A correlation in the four-state Potts ferromagnet on the edge-decorated diamond lattice

The infinite edge-decorated diamond lattice has sites A to F in each cell (x,y,z). The bonds are A–B, A–F(0,0,−1), B–C, B–D, B–E(−1,0,0), C–F(0,−1,0), D–F, E–F and their translates, where a bare letter means cell 0. Each site has one of the colours a, b, c, d, and δᵢⱼ is 1 for equal colours and 0 otherwise. The Boltzmann weight has a factor 3^δᵢⱼ for each bond. Bound ⟨δᵢⱼ⟩ on sites C and F(0,−1,0), averaged over the lattice's symmetries, in any periodic Gibbs state.

Bounds are rounded outwards (lower ones down, upper ones up), and the gaps between them come from the printed numbers.

Averaging over lattice symmetries and permuting the colours keeps a state Gibbs. In a Gibbs state any finite set of free sites has Boltzmann probabilities given its boundary (the Dobrushin–Lanford–Ruelle equations), but the boundary's distribution is unknown. So any quantity's average lies between its least and greatest conditional mean, and terms that average to zero by symmetry may be added to it first. The tables give these conditional means, with one boundary state for each distinct row of means, and in each ⟨X⟩ is the wanted average.

Let site 0 = A be free, with the boundary 1 = B, 2 = F(0,0,−1). Take X = (δ₀₁ + δ₀₂)/2.
boundary | odds a:b:c:d | X
aa | 9:1:1:1 | 3/4
ab | 3:3:1:1 | 3/8
X is least at ab, so ⟨X⟩ ≥ 3/8. X is greatest at aa, so ⟨X⟩ ≤ 3/4.

Let sites 0 = A and 1 = B be free, with the boundary 2 = F(0,0,−1), 3 = C, 4 = D, 5 = E(−1,0,0). Take X = δ₀₁ and Y = (δ₁₃ + δ₁₄ + δ₁₅)/3. By symmetry ⟨X⟩ = ⟨Y⟩.
boundary | X | Y | X − (1/12)(X − Y) | X + (1/4)(X − Y)
aaaa | 21/29 | 27/29 | 0.741 | 0.672
aaab | 24/37 | 20/37 | 0.640 | 25/37
aabb | 15/31 | 15/31 | 0.484 | 0.484
aabc | 12/23 | 7/23 | 0.504 | 0.576
abbb | 24/61 | 54/61 | 0.434 | 0.270
abbc | 12/29 | 14/29 | 0.420 | 0.397
abcd | 3/7 | 2/7 | 5/12 | 0.464
X − (1/12)(X − Y) is least at abcd, so ⟨X⟩ ≥ 5/12. X + (1/4)(X − Y) is greatest at aaab, so ⟨X⟩ ≤ 25/37.

Let sites 0 = A, 1 = B and 2 = C be free, with the boundary 3 = F(0,0,−1), 4 = D, 5 = E(−1,0,0), 6 = F(0,−1,0). Take X = (δ₀₁ + δ₁₂)/2, Y = (δ₀₆ + δ₂₃)/2, V = (δ₃₄ + δ₃₅ + δ₄₆ + δ₅₆)/4 and W = (δ₀₃ + δ₁₄ + δ₁₅ + δ₂₆)/4. By symmetry ⟨Y⟩ = ⟨V⟩ and ⟨X⟩ = ⟨W⟩.
boundary | X | Y | V | W | X + (1/5)(Y − V) − (1/8)(X − W) | X + (11/34)(Y − V) − (1/11)(X − W)
aaaa | 87/124 | 87/124 | 1 | 195/248 | 0.653 | 0.6128
aaab | 147/272 | 59/272 | 1/2 | 363/544 | 0.500 | 0.460
aaba | 111/188 | 111/188 | 1/2 | 189/376 | 0.598 | 0.612
aabb | 93/176 | 37/176 | 1/2 | 15/32 | 0.463 | 0.429
aabc | 39/80 | 3/16 | 1/4 | 69/160 | 0.468 | 0.462
abba | 93/212 | 93/212 | 0 | 237/424 | 0.541 | 0.592
abbc | 87/208 | 31/208 | 0 | 231/416 | 0.465 | 0.479
abca | 69/148 | 69/148 | 0 | 117/296 | 0.551 | 0.611
abcd | 7/16 | 23/144 | 0 | 37/96 | 0.4629 | 0.484
X + (1/5)(Y − V) − (1/8)(X − W) is least at abcd, so ⟨X⟩ ≥ 0.4629. X + (11/34)(Y − V) − (1/11)(X − W) is greatest at aaaa, so ⟨X⟩ ≤ 0.6128.

Using every such identity gives a linear program for the boundary states' probabilities. Each row below adds one set of free sites, which replaces any that it contains. Gaps are relative to |⟨δᵢⱼ⟩ − 1/4|, the distance from random states, which is 0.250 at the Monte Carlo estimate ⟨δᵢⱼ⟩ ≈ 0.500.
region added | unknowns | ⟨δᵢⱼ⟩ ≥ | ⟨δᵢⱼ⟩ ≤ | gap | time
each single site | 7 | 0.375 | 0.750 | 150% | 0.01 s
A, B | 7 | 0.419 | 0.663 | 98% | <0.01 s
A, B, C | 9 | 0.468 | 0.611 | 57% | <0.01 s
F(0,0,−1), A, B | 42 | 0.468 | 0.611 | 57% | 0.04 s
A, B, C, D | 40 | 0.468 | 0.611 | 57% | 0.05 s
E(−1,0,0), A, B, C, D | 38 | 0.468 | 0.611 | 57% | 0.05 s

In row 5, the range is [0.449, 0.665] from one region and its own symmetries alone, the same with identities between single sites and [0.468, 0.611] with those between pairs. With the weight 3^(δᵢⱼ) changed to w^(δᵢⱼ), row 5 gives [0.332, 0.338] at w = 3/2, [0.392, 0.425] at w = 2, [0.535, 0.850] at w = 5 and [0.572, 0.948] at w = 8.